A ring of 10 squares around 1/4 of a flux quantum

A B C D
E ○ ○ F
G H I J

A flux f = 1/4 threads the hole ○, and the lettered unit squares are field-free, with Neumann walls. Bound the lowest eigenvalue λ₁ of the continuum magnetic Laplacian.

Bounds, including those on the difference between two levels, are rounded outwards (lower ones down, upper ones up). Gaps and that difference come from the printed bounds.

For an upper bound, let ψ have constant modulus, and let its phase change only across the strips from the hole to the outside: B, C, E, F, H and I of length 1. They add like resistors, to Σ1/length = 6, so λ₁ ≤ (π/2)²/(10×6) ≤ 0.0412.

From below, split ψ into its means on the squares and a remainder, which costs at least π². That gives 1/λ₁ ≤ 1/a + 1/π², where a is the lowest level of the squares' graph Laplacian, with the phase π/2 on GH. Less 0.0246, that matrix has these Gaussian pivots:

square | neighbours | diagonal | pivot
A | B E | 1.9754 | 1.975
B | A C | 1.9754 | 1.469
C | B D | 1.9754 | 1.295
D | C F | 1.9754 | 1.203
E | A G | 1.9754 | 1.144
F | D J | 1.9754 | 1.101
G | E H | 1.9754 | 1.067
H | G I | 1.9754 | 1.039
I | H J | 1.9754 | 1.013
J | F I | 1.9754 | 0.00023

All 10 are positive, so a > 0.0246 and λ₁ ≥ 0.0245. On Crouzeix–Raviart triangles of diameter h:

h | edges | Liu's bound | linear Ritz | gap/Ritz | time
1 | 70 | 0.0273 | 0.0337 | 19% | 10 ms
1/2 | 260 | 0.0288 | 0.0314 | 8.3% | 30 ms
1/4 | 1000 | 0.02948 | 0.03047 | 3.2% | 50 ms
1/8 | 3920 | 0.02975 | 0.03015 | 1.3% | 0.2 s

Given Liu's bound on a higher level, Lehmann–Goerisch with quartic elements encloses two.

f | graph bound | given | λ₁ | λ₂ | strips' bound
1/16 | 0.00153 | λ₃ ≥ 0.526 | 0.001874 to 0.001875 | 0.4055 to 0.4056 | π²/3840 ≤ 0.00258
1/8 | 0.00615 | λ₃ ≥ 0.583 | 0.007496 to 0.007497 | 0.3573 to 0.3574 | π²/960 ≤ 0.0103
1/4 | 0.0245 | λ₃ ≥ 0.711 | 0.02994 to 0.02995 | 0.2652 to 0.2653 | π²/240 ≤ 0.0412
3/8 | 0.0548 | λ₃ ≥ 0.849 | 0.06723 to 0.06724 | 0.1853 to 0.1854 | 3π²/320 ≤ 0.0926
7/16 | 0.0744 | λ₃ ≥ 0.922 | 0.09137 to 0.09138 | 0.1504 to 0.1505 | 49π²/3840 ≤ 0.126
1/2 | 0.0968 | λ₃ ≥ 0.996 | 0.119136 to 0.119141 | 0.119136 to 0.119141 | π²/60 ≤ 0.165

At f = 1/2 they differ by at most 0.005%.